Ground-state energy in 9 dimensions of jellium with the Riesz repulsion 1/r⁷

Identical classical particles lie in 9 dimensions at mean density 1, with the pair energy v(r) = 1/r⁷. A uniform neutralizing background removes the k = 0 Fourier component. Bound e₀, the infimum of the energy per particle e over all periodic configurations, with any cell and any number of particles in it.

Bounds are rounded outwards (lower ones down, upper ones up). Gaps come from the printed bounds, and shares of the slack are rounded so that they add up.

The potential is a mixture of Gaussians, v = ∫ exp(−τr²) dμ with dμ = τ^(5/2) dτ/Γ(7/2). Each is positive and has a positive transform, so it contributes at least the larger of 0 and [(π/τ)^(9/2) − 1]/2, before the background is subtracted. So split v at τ = π into the narrow part s = Γ(7/2, πr²)/(Γ(7/2) r⁷) and the wide part w, with ŵ(k) = ∫₀^π (π/τ)^(9/2) exp(−π²k²/τ) dμ. Poisson summation gives
e = b + ½ Σ n s(r) + ½ Σ m ŵ(k),
where n is the mean number of partners at distance r, m ≥ 0 is the Bragg intensity at |k| > 0 (1 for each reciprocal vector of a lattice), and transforms use exp(−2πik·x). Both sums are nonnegative, as in Onsager's argument, so e₀ ≥ b = [−ŝ(0) − w(0)]/2 ≈ (−16.53668 − 4.72477)/2, which rounds down to −10.63073. Here v obeys Newton's theorem, so charges can be smeared over balls of unit volume instead. Their radius is a = 0.8758, and Lieb and Narnhofer's bound is −(81/22)/a⁷ ≥ −9.316.

The lowest six of 8 crystals, with both sums taken over all shells and their tails bounded:
crystal | first two r (n) | ½ Σ n s | first two k (m) | ½ Σ m ŵ | e, at most
D₉⁺ | 1.414 (144), 1.5 (256) | 0.90483 | 1.414 (144), 1.5 (256) | 0.61581 | −9.1100
A₉⁺² | 1.344 (90), 1.503 (252) | 1.0714 | 1.331 (90), 1.488 (90) | 0.7175 | −8.8418
A₉⁺⁵ | 1.331 (90), 1.488 (90) | 1.0959 | 1.344 (90), 1.503 (252) | 0.7078 | −8.8270
D₉ | 1.309 (144), 1.852 (2034) | 1.66604 | 1.08 (18), 1.527 (144) | 1.29075 | −7.6739
D₉* | 1.08 (18), 1.527 (144) | 2.4216 | 1.309 (144), 1.852 (2034) | 1.0454 | −7.1637
A₉ | 1.244 (90), 1.76 (1260) | 2.0750 | 1.078 (20), 1.438 (90) | 1.4561 | −7.0996

The sums can't both be small. For any radial Schwartz function g, Σ n g(r) − Σ m ĝ(k) = ĝ(0) − g(0), so g ≤ s and ĝ ≥ −ŵ give Cohn and Kumar's bound e₀ ≥ b + [ĝ(0) − g(0)]/2. One shell, the same in r and k, satisfies this identity for every cubic in x = πr² times e⁻ˣ if 8x² − 78x + 143 = 0 and n = m = eˣ/((4/9)x − 1). The larger root is x = 7.302, so r = 1.5246 and n = 660.6. A cubic can thus gain at most (660.6/2)(0.002164 + 0.001527), which rounds up to 1.22. With x = πr² and y = πk², the transform takes x, x², x³ times e⁻ˣ to 4.5 − y, 24.75 − 11y + y², 160.875 − 107.25y + 19.5y² − y³ times e⁻ʸ. So
g = (−0.5323 + 0.12x + 0.2585x² − 0.0281x³) e⁻ˣ has
ĝ = (1.8849875 + 0.050225y − 0.28945y² + 0.0281y³) e⁻ʸ.
Interval arithmetic proves both inequalities for this pair, which gains 1.20864375: e₀ ≥ −9.43.

Optimized polynomials, verified in the same way. Gaps are relative to the correlation energy, 9.110, by which the upper bound undercuts the 0 of uncorrelated particles. The shells (uncertified) are the first with a weight over 0.001 in the relaxed optimum, the cheapest n, m ≥ 0 that obey Poisson's formula to that degree. No configuration need have them.
degree | r (n) | k (m) | lower bound | gap | seconds
3 | 1.525 (661) | 1.525 (661) | −9.412 | 3.3% | 0.07
7 | 1.474 (437), 2.114 (7732) | 1.474 (437), 2.114 (7732) | −9.2083 | 1.1% | 0.09
11 | 1.464 (402), 2.053 (5143) | 1.464 (402), 2.053 (5143) | −9.1687 | 0.64% | 0.09
19 | 1.461 (391), 2.032 (4417) | 1.461 (391), 2.032 (4417) | −9.1569 | 0.51% | 0.1
31 | 1.46 (390), 2.03 (4348) | 1.46 (390), 2.03 (4348) | −9.1559 | 0.50% | 0.3
So −9.1559 ≤ e₀ ≤ −9.1100.

On the D₉⁺ crystal, the slack n (s − g)/2 or m (ŵ + ĝ)/2 of the last g is shared as 31.7% at r = 1.414, 19.2% at r = 1.5, 1.7% at r = 2, 25.9% at k = 1.414, 16.2% at k = 1.5, 1.7% at k = 2 and 3.6% farther out.

With the g of degree 31, Σ n (s − g) is at most twice the gap of 0.0459 in any configuration at least as good as the best crystal here. For r ≤ 1.15, s − g ≥ 0.065, so a particle averages at most 1.5 partners there, where an ideal gas has 12. For r ≤ 1.3, s − g ≥ 0.0058, so a particle averages at most 16 partners there, where an ideal gas has 35.